Lattice gas on the stacked honeycomb lattice, with V₁, V₂, V₃, V₃′ and V₄

The infinite stacked honeycomb lattice consists of the integer points (x, y, z) with x − y not divisible by 3, with metric R² = x² + xy + y² + 2z². Each site has an occupation n = 0 or 1, and H = Σ V nᵢnⱼ, counting each pair once, with couplings labelled by symmetry class.

class | R² | example | pairs per site
1 | 1 | (1,0,0) to (0,1,0) | 3/2
2 | 2 | (1,0,0) to (1,0,1) | 1
3 | 3 | (0,1,0) to (1,0,1), Δz = ±1 | 3
3′ | 3 | (2,0,0) to (0,1,0), Δz = 0 | 3
4 | 4 | (−1,0,0) to (1,0,0) | 3/2

Bound the least energy per site E₀ at each density θ from 0 to 1/2, for (V₁, V₂, V₃, V₃′, V₄) = (6, 4, 3, 5, 4), (12, 3, 3, 2, 3) and (8, 5, 2, 3, 2).

With spatial averages θ = ⟨n⟩ and P = ⟨nᵢnⱼ⟩, the energy per site is E = (3/2)V₁P₁ + V₂P₂ + 3V₃P₃ + 3V₃′P₃′ + (3/2)V₄P₄. An inequality that holds in every state of a small cluster can be averaged over all the cluster's symmetry images. That makes it a linear constraint on these moments in any configuration, periodic or not. Below, a, b, c, … are the values on a cluster's sites, in order, and brackets give the classes of their pairs. Coexisting domains of two structures attain the chord between their points (θ, E). Kanamori's method proves a chord to be E₀ by writing E minus the chord as a sum of nonnegative terms.

For (6, 4, 3, 5, 4), E = 9P₁ + 4P₂ + 9P₃ + 15P₃′ + 6P₄. A search of periodic cells suggests these structures, with moments (θ, P₁, P₂, P₃, P₃′, P₄):
I: the empty lattice; (0, 0, 0, 0, 0, 0); E = 0
II: particles only at (0,1,0), with periods (2,−1,−1), (1,1,1), (1,−2,1) (6-site cell, space group R32); (1/6, 0, 0, 0, 0, 0); E = 0
III: particles only at (1,0,0), (0,1,0), with periods (1,1,1), (1,1,−1), (−3,3,1) (8-site cell, space group Fmmm); (1/4, 1/12, 0, 0, 0, 0); E = 3/4
IV: particles only at (1,0,0), (0,1,0), (3,2,0), (0,1,2), with periods (1,1,1), (1,−2,1), (4,−2,−2) (12-site cell, space group C2/c); (1/3, 1/9, 0, 1/18, 1/18, 0); E = 7/3
V: particles only where x − y + 3z ≡ 1, 2 mod 6 (4-site cell, space group Imma); (1/2, 1/3, 0, 1/6, 1/6, 0); E = 7

Chord I–II is exact, as E = 9P₁ + 4P₂ + 9P₃ + 15P₃′ + 6P₄ ≥ 0.
On the regular hexagon a (1,0,0), b (2,0,0), c (0,1,0), d (2,1,0), e (0,2,0), f (1,2,0) [ab, ac, bd, ce, df, ef in class 1; ad, ae, bc, bf, cf, de in 3′; af, be, cd in 4], the integer N = a+b+c+d+e+f has ⟨N⟩ = 6θ and ⟨N²⟩ = 6θ + 12P₁ + 12P₃′ + 6P₄, so (N−1)(N−2) ≥ 0 gives L₁ = 1 − 6θ + 6P₁ + 6P₃′ + 3P₄ ≥ 0.
Chord II–III is exact, as E − (9θ − 3/2) = (3/2)L₁ + 4P₂ + 9P₃ + 6P₃′ + (3/2)P₄ ≥ 0.
On the regular tetrahedron a (1,−1,0), b (2,0,0), c (0,1,0), d (1,0,1) [ad, bd, cd in 3; ab, ac, bc in 3′], N = a+b+c+d has ⟨N⟩ = 4θ and ⟨N²⟩ = 4θ + 6P₃ + 6P₃′, so (N−1)(N−2) ≥ 0 gives L₂ = 1 − 4θ + 3P₃ + 3P₃′ ≥ 0.
On a (1,−1,0), b (1,0,0), c (2,0,0), d (0,1,0), e (1,0,1) [ab, bc, bd in 1; be in 2; ae, ce, de in 3; ac, ad, cd in 3′], N = a+b+c+d+e has ⟨N⟩ = 5θ and ⟨N²⟩ = 5θ + 6P₁ + 2P₂ + 6P₃ + 6P₃′, so (N−1)(N−2) ≥ 0 gives L₃ = 1 − 5θ + 3P₁ + P₂ + 3P₃ + 3P₃′ ≥ 0.
Chord III–IV is exact, as E − (19θ − 4) = L₁ + 2L₂ + L₃ + 3P₂ + 3P₄ ≥ 0.
On the rectangle a (1,0,0), b (0,1,0), c (1,0,1), d (0,1,1) [ab, cd in 1; ac, bd in 2; ad, bc in 3], N = a+b+c+d has ⟨N⟩ = 4θ and ⟨N²⟩ = 4θ + 4P₁ + 4P₂ + 4P₃, so (N−1)(N−2) ≥ 0 gives L₄ = 1 − 4θ + 2P₁ + 2P₂ + 2P₃ ≥ 0.
On the sites of L₁, N = a+b+c+d+e+f has ⟨N⟩ = 6θ and ⟨N²⟩ = 6θ + 12P₁ + 12P₃′ + 6P₄, so (N−2)(N−3) ≥ 0 gives L₅ = 1 − 4θ + 2P₁ + 2P₃′ + P₄ ≥ 0.
Chord IV–V is exact, as E − (28θ − 7) = (5/2)L₂ + (3/4)L₄ + (15/4)L₅ + (5/2)P₂ + (9/4)P₄ ≥ 0.

So at chemical potential μ the ground state has θ = 1/6 for 0 < μ < 9, θ = 1/4 for 9 < μ < 19 and θ = 1/3 for 19 < μ < 28. A linear program at fixed θ also bounds E₀, starting from the range that the one-site moment leaves each term alone (Fréchet's inequalities). The table gives its bound at the θ of II, III, IV and V as larger clusters are admitted, and the worst gap there, relative to the 15/4 by which V beats a random arrangement with the same θ, which has E = 43/4.

θ | 1/6 | 1/4 | 1/3 | 1/2 | gap
each term alone (Fréchet) | 0 | 0 | 0 | 0 | 187%
plus L on ≤ 4 sites | 0 | 0 | 11/9 | 11/3 | 89%
plus L on ≤ 5 sites | 0 | 3/4 | 2 | 9/2 | 67%
plus L on ≤ 6 sites | 0 | 3/4 | 7/3 | 7 | 0

For (12, 3, 3, 2, 3), E = 18P₁ + 3P₂ + 9P₃ + 6P₃′ + (9/2)P₄. The candidates are:
I: θ = 0, E = 0
II: θ = 1/6, E = 0
VI: particles only where x − y + 3z ≡ 1 mod 6 (4-site cell, space group Imm2); (1/4, 0, 0, 0, 1/12, 0); E = 1/2
VII: particles only at (1,0,0), (0,2,0), with periods (2,−1,−1), (1,1,1), (1,−2,1) (6-site cell, space group R32); (1/3, 0, 1/6, 0, 1/6, 0); E = 3/2
VIII: particles only where x − y ≡ 2 mod 3 (2-site cell, space group P-6m2); (1/2, 0, 1/2, 0, 1/2, 0); E = 9/2

Chord I–II is exact, as E = 18P₁ + 3P₂ + 9P₃ + 6P₃′ + (9/2)P₄ ≥ 0.
Chord II–VI is exact, as E − (6θ − 1) = L₁ + 12P₁ + 3P₂ + 9P₃ + (3/2)P₄ ≥ 0.
Chord VI–VII is exact, as E − (12θ − 5/2) = L₁ + (3/2)L₄ + 9P₁ + 6P₃ + (3/2)P₄ ≥ 0.
Chord VII–VIII is exact, as E − (18θ − 9/2) = (3/2)L₄ + 3L₅ + 9P₁ + 6P₃ + (3/2)P₄ ≥ 0.
So θ = 1/6 for 0 < μ < 6, θ = 1/4 for 6 < μ < 12 and θ = 1/3 for 12 < μ < 18. At θ = 1/2 the linear program's bound, with Fréchet's inequalities always kept, drops from 9/2 to 3 without L₄ and 7/2 without L₅. No other single L matters there.

For (8, 5, 2, 3, 2), E = 12P₁ + 5P₂ + 6P₃ + 9P₃′ + 3P₄. The candidates are:
I: θ = 0, E = 0
II: θ = 1/6, E = 0
VI: θ = 1/4, E = 3/4
IV: θ = 1/3, E = 13/6
IX: particles only where 8x + y + 12z ≡ 1, 4, 7, 11, 14, 17 mod 24 (16-site cell, space group C2/m); (3/8, 1/8, 0, 1/8, 1/24, 1/6); E = 25/8
V: θ = 1/2, E = 13/2

Chord I–II is exact, as E = 12P₁ + 5P₂ + 6P₃ + 9P₃′ + 3P₄ ≥ 0.
On a (1,0,0), b (2,0,0), c (0,1,0), d (2,1,0), e (0,2,0), f (1,2,0), g (0,1,1), k (2,1,1), add these lines, whose means follow the arrows:
  −(a + b + c + d + e + f) → −6θ
  ab + ac + bd + ce + df + ef → 6P₁
  cg + dk → 2P₂
  ag + bk + eg + fk → 4P₃
  ad + ae + bc + bf + cf + de → 6P₃′
  af + be + cd − gk → 2P₄
Over 2⁸ states the least sum is −1, so L₆ = 1 − 6θ + 6P₁ + 2P₂ + 4P₃ + 6P₃′ + 2P₄ ≥ 0.
Chord II–VI is exact, as E − (9θ − 3/2) = (3/2)L₆ + 3P₁ + 2P₂ ≥ 0.
Chord VI–IV is exact, as E − (17θ − 7/2) = L₁ + L₃ + (3/2)L₄ + P₂ ≥ 0.
Chord IV–IX is exact, as E − (23θ − 11/2) = L₃ + (3/2)L₄ + 3L₅ + P₂ ≥ 0.
On a (1,−1,0), b (1,0,0), c (2,0,0), d (0,1,0), e (1,0,1), f (2,0,1), g (0,1,1), add:
  −3(f + g) − 4(b + c + d + e) → −22θ
  2(bc + bd + ef + eg) → 8P₁
  2(be + cf + dg) → 6P₂
  2(bf + bg + ce + de) → 8P₃
  2(cd + fg) + ac + ad → 6P₃′
  cg + df − (af + ag) → 0, in a further class 5, with R² = 5
Over 2⁷ states the least sum is −6, so L₇ = 3 − 11θ + 4P₁ + 3P₂ + 4P₃ + 3P₃′ ≥ 0.
Chord IX–V is exact, as E − (27θ − 7) = L₄ + 3L₅ + L₇ ≥ 0.
So θ = 1/6 for 0 < μ < 9, θ = 1/4 for 9 < μ < 17, θ = 1/3 for 17 < μ < 23 and θ = 3/8 for 23 < μ < 27. At θ = 1/2 the linear program's bound drops from 13/2 to 6 without L₄, 11/2 without L₅ and 49/8 without L₇. No other single L matters there.

The searches whose results were kept took 0.2 s, with candidate clusters and inequalities already listed.